Exactly solvable pieces for the mixed-spin (2, 1) Heisenberg model on the triangular kagome lattice, J = (1, 1)

Spins 2 (A sites) and 1 (B sites) sit on the infinite triangular kagome lattice (a kagome lattice with a small triangle set into each triangle). Its 2D cell has nine sites (A1 to A3, B1 to B6), and B5(0,−1) is B5 shifted by (0,−1) cells. Each cell's 18 bonds form two symmetry classes:
class 1, J₁ = 1: A1–B1, A1–B3, A1–B5(0,−1), A1–B6(0,−1), A2–B1, A2–B2, A2–B4, A2–B5, A3–B2, A3–B3, A3–B4(−1,0), A3–B6(−1,0) (making a connected net)
class 2, J₂ = 1: B1–B2, B1–B3, B2–B3, B4–B5, B4–B6, B5–B6 (making triangles)
H = Σ J Sᵢ·Sⱼ counts each bond once, with ħ = 1. Bound the ground-state energy per site, e.

Decimal bounds are rounded outwards (lower ones down, upper ones up). Gaps and percentages come from the printed numbers.

Let cₖ be the mean of ⟨S·S⟩ over class k. The classes have 4/3 and 2/3 bonds per site, so e = (4/3)c₁ + (2/3)c₂. An operator inequality on a small piece, averaged over its symmetry copies, constrains c₁ and c₂ in any state. Minimizing e under such constraints gives a lower bound. A piece's sites are numbered as listed, and a sum of spins shares its letter with its quantum number.

Single bonds allow −3 ≤ c₁ ≤ 2 for spins 1 and 2 and −2 ≤ c₂ ≤ 1 for spins 1 and 1, so e ≥ −16/3, with the optimum c = (−3, −2).

Stars.
(a) On the three-arm star {B1, B2, A1, A2}, K = S₂+S₃+S₄ and T = S₁+K give S₁·K = (1/2)T(T+1) − (1/2)K(K+1) − 1, with minimum −6 at (K, T) = (5, 4) (next −5 at (4, 3), then −4 at (3, 2)). Its bonds 1–3, 1–4 (class 1) and 1–2 (class 2) give 2c₁ + c₂ ≥ −6, which the last optimum's −8 violates.
By (a), e = (2/3)(2c₁ + c₂) ≥ −4, now at c = (−5/2, −1).

Simplices.
(b) On the triangle {B1, B2, A2}, T = S₁+S₂+S₃ gives S₁·S₂ + S₁·S₃ + S₂·S₃ = (1/2)T(T+1) − 5, with minimum −5 at T = 0 (next −4 at 1, then −2 at 2). Its bonds 1–3, 2–3 (class 1) and 1–2 (class 2) give 2c₁ + c₂ ≥ −5, which the last optimum's −6 violates.
By (b), e = (2/3)(2c₁ + c₂) ≥ −10/3, now at c = (−2, −1).

Complete multipartite pieces.
(c) On the square {B1, B3, B2, A1} (opposite corners first), K = S₁+S₂, L = S₃+S₄ and T = K+L give K·L = (1/2)T(T+1) − (1/2)L(L+1) − (1/2)K(K+1), with minimum −8 at (K, L, T) = (2, 3, 1) (next −6 at (2, 2, 0) and (2, 3, 2)). Its bonds 1–4, 2–4 (class 1) and 1–3, 2–3 (class 2) give 2c₁ + 2c₂ ≥ −8, which the last optimum's −6 satisfies.
They gain nothing, as c = (−2, −1) still satisfies the one inequality kept for these pieces.

Pieces with weighted inner bonds.
(d) On the bow tie {A1, B1, B3, B5(0,−1), B6(0,−1)}, K = S₂+S₃, L = S₄+S₅, M = K+L and T = S₁+M give S₁·M + S₄·S₅ + S₂·S₃ = (1/2)T(T+1) − (1/2)M(M+1) + (1/2)L(L+1) + (1/2)K(K+1) − 7, with minimum −8 at (K, L, M, T) = (1, 1, 2, 0), (1, 2, 3, 1) and (2, 2, 4, 2) (next −7 at (0, 2, 2, 0) and (1, 1, 2, 1)), up to swapping like groups of sites. Its bonds 1–2, 1–3, 1–4, 1–5 (class 1) and 2–3, 4–5 (class 2) give 4c₁ + 2c₂ ≥ −8, which the last optimum's −10 violates.
By (d), e = (1/3)(4c₁ + 2c₂) ≥ −8/3, now at c = (−5/2, 1).

Trial states give upper bounds.
Put B1, B2, B3, B4, B5 and B6 down and A1, A2 and A3 up in every cell. Then 12 of 12 and 0 of 6 bonds are antiparallel, so c = (−2, 1) and e ≤ −2.
On each antiparallel bond, with i up and j down, now apply exp(−2iθ SˣᵢSʸⱼ), and write s = sin θ, u = cos θ. These gates commute, and a partner of spin S shortens a site's mean spin by u^(2S). Summing 2S over a site's partners gives m = 8. With g = uᵐ⁻¹, a gated bond's ⟨S·S⟩ is multiplied by gᵢgⱼ + s(gᵢ + gⱼ), and any other's by u^(2S) for each partner that its ends don't share:
  c₁ = −2u¹⁴ − 4su⁷
  c₂ = u⁸
At s = 0.15, c ≈ (−2.2595, 0.9130) and e ≤ −2.4040.

Each row keeps the pieces above it, except in the last column. Gaps run from the exact fractions above to the −2.4040 of the gated state, relative to its magnitude.
pieces added | inequalities kept for these pieces (the strongest for each left side) | e ≥ | gap | e ≥ from these and single bonds
single bonds | 4 | −5.3334 | 122% | −5.3334
stars | 5 | −4.0000 | 66% | −4.0000
simplices | 2 | −3.3334 | 39% | −3.3334
complete multipartite pieces | 1 | −3.3334 | 39% | −4.6667
pieces with weighted inner bonds | 33 | −2.6667 | 11% | −2.6667
The last column also rests on:
  for complete multipartite pieces, e = (2/3)c₁ + (1/3)(2c₁ + 2c₂) ≥ −2 − 8/3 = −14/3
Of the inequalities kept in all rows together, 37 aren't printed above, as no bound in the table needs them.

So −2.6667 ≤ e ≤ −2.4040. With e ≤ −2.4040, the inequalities above force −2.500 ≤ c₁ ≤ −0.803.

Varying J₂ alone also uses:
  2c₁ + 4c₂ ≥ −6, from weights 2 (3–4) and 1 (1–3, 1–4, 2–3, 2–4) on the braced square {B2, A1, B1, B3}
  6c₁ + 4c₂ ≥ −12, from weights 2 (1–2, 1–3, 1–4, 1–5) and 1 (2–3, 4–5) on the bow tie {B1, B2, A2, B3, A1}
The bound is then a broken line:
J₂ | optimal c | e ≥
0 to 1 | (−5/2, 1) | −10/3 + (2/3)J₂
1 to 4/3 | (−2, 0) | −8/3
4/3 to 2 | (−3/2, −3/4) | −2 − (1/2)J₂